Closed-form bounds for a C₂₄H₁₈ hydrocarbon with four hexagons in the Hubbard model

The molecule is C₂₄H₁₈, with the SMILES C=Cc1cc2ccccc2c2c(C=Cc3ccccc3)cccc12. Its 24 carbons, numbered in that order, have one π orbital each, and the 27 bonds are 1–2–…–20, 21–22–23–24, 3–24, 5–10, 11–24, 12–21 and 15–20. The Hamiltonian is H = −t Σ hᵢⱼ + U Σ nᵢ↑nᵢ↓, where hᵢⱼ = Σσ (c†ᵢσ cⱼσ + h.c.) hops along a bond. Here t = 1 and U = 6, so energies are in units of t.

We bracket E₀, the lowest energy of this finite lattice model with 24 π electrons, from the bond graph and its spectrum. Working figures are rounded, while bounds come from interval arithmetic.

Bounds are rounded outwards (lower ones down, upper ones up), and working figures to the nearest. Gaps and percentages come from the printed bounds, and a percentage after “at least” is rounded down.

The graph is bipartite, with the 12 atoms 1, 3, 5, 7, 9, 11, 13, 15, 17, 19, 21 and 23 on one sublattice and 12 on the other, so by Lieb's theorem the ground state has spin 0. Its adjacency matrix A has no zero eigenvalues, and the eigenvalues are ±x, where y = x² solves y¹² − 27y¹¹ + 314y¹⁰ − … + 100 = 0. So x = 2.5069, 2.1589, 1.9942, 1.8298, 1.4623, 1.3117, 1.2001, 1.1131, 1, 0.8321, 0.5714 and 0.4156. Dropping the repulsion gives E₀ ≥ −2Σx ≥ −32.793.

At half filling the repulsion equals 3Σ(nᵢ − 1)². Give each atom all of its repulsion and half of each hop. Its d neighbours act as one orbital with hopping √d/2, so that star's lowest energy is 1.5 − √(2.25 + d). With one of degree 1, 16 of degree 2 and seven of degree 3, E₀ ≥ −0.3028 − 16×0.5616 − 7×0.7913 = −14.8275.

Langer and Mattis's bound splits H − 36 by spin, into two copies of Tσ + 1.5Σsᵢ(nᵢσ − ½), where Tσ is one spin's hopping and sᵢ = 2nᵢ,−σ − 1 = ±1 is conserved. With s the diagonal matrix of those signs, each is at least −½tr√(A² + 2.25 − 1.5(As + sA)). Changing sign on one sublattice reverses only the last term, so by concavity it can be dropped:
E₀ ≥ 36 − tr√(A² + 2.25) ≈ 36 − 2(2.9214 + 2.6288 + 2.4954 + 2.3660 + 2.0948 + 1.9926 + 1.9210 + 1.8679 + 1.8028 + 1.7153 + 1.6051 + 1.5565) = −13.9352, and the certified bound is E₀ ≥ −13.936.

For upper bounds, let the two spins fill the negative levels of −A with opposite staggered potentials ±Δ. At Δ = 2.6, with ω = √(x² + Δ²), each eigenvalue ±x contributes −x²/ω to the hopping energy and Δ/ω to the total staggered moment.

x | eigenvalues | ω | x²/ω | Δ/ω
2.5069 | 2 | 3.6117 | 1.7401 | 0.7199
2.1589 | 2 | 3.3795 | 1.3792 | 0.7693
1.9942 | 2 | 3.2767 | 1.2137 | 0.7935
1.8298 | 2 | 3.1793 | 1.0531 | 0.8178
1.4623 | 2 | 2.9830 | 0.7168 | 0.8716
1.3117 | 2 | 2.9121 | 0.5908 | 0.8928
1.2001 | 2 | 2.8636 | 0.5029 | 0.9079
1.1131 | 2 | 2.8282 | 0.4381 | 0.9193
1.0000 | 2 | 2.7857 | 0.3590 | 0.9333
0.8321 | 2 | 2.7299 | 0.2536 | 0.9524
0.5714 | 2 | 2.6620 | 0.1227 | 0.9767
0.4156 | 2 | 2.6330 | 0.0656 | 0.9875

The hopping energy is −16.8712, and the moment per atom is m = 0.87850. Each atom's double occupancy is (1 − mᵢ²)/4, and uneven moments only lower the total, so this spin-density wave's repulsion is at most 36(1 − m²) ≈ 8.2166, and E₀ ≤ −8.654. A self-consistent unrestricted determinant reaches −8.676, with |n↑ − n↓| = 0.94 (1), 0.89 (2, 4, 6, 7, 8, 9, 13, 14, 16, 17, 18, 19, 20, 21, 22, 23), 0.85 (11) and 0.84 (3, 5, 10, 12, 15, 24) on the atoms in brackets.

A product of singlets puts the six-electron ground state on the hexagons {5, 6, 7, 8, 9, 10}, {11, 12, 21, 22, 23, 24} and {15, 16, 17, 18, 19, 20} (at most −2.6485 each) and the two-electron one on 1–2, 3–4 and 13–14 (3 − √13 = −0.6056 each). The other six bonds average to zero, so E₀ ≤ −9.762.

With the product of singlets, −13.936 ≤ E₀ ≤ −9.762, a gap of 43% of that state's binding energy from separate atoms. A matrix-product state of bond dimension 200 reaches −11.132, so at least 32% of that gap is on the upper side. Redoing the closed-form constructions at other U, with Δ retuned (to 0, the free determinant, for U ≤ 2), gives:

U | E₀ ≥ | ≤ spin-density wave | ≤ product of singlets | gap to the best of these
0.5 | −29.970 | −29.792 | −27.122 | 0.60%
1 | −27.487 | −26.792 | −24.487 | 2.6%
2 | −23.386 | −20.792 | −19.936 | 12%
4 | −17.648 | −12.435 | −13.491 | 31%
8 | −11.402 | −6.599 | −7.560 | 51%
16 | −6.404 | −3.355 | −3.919 | 63%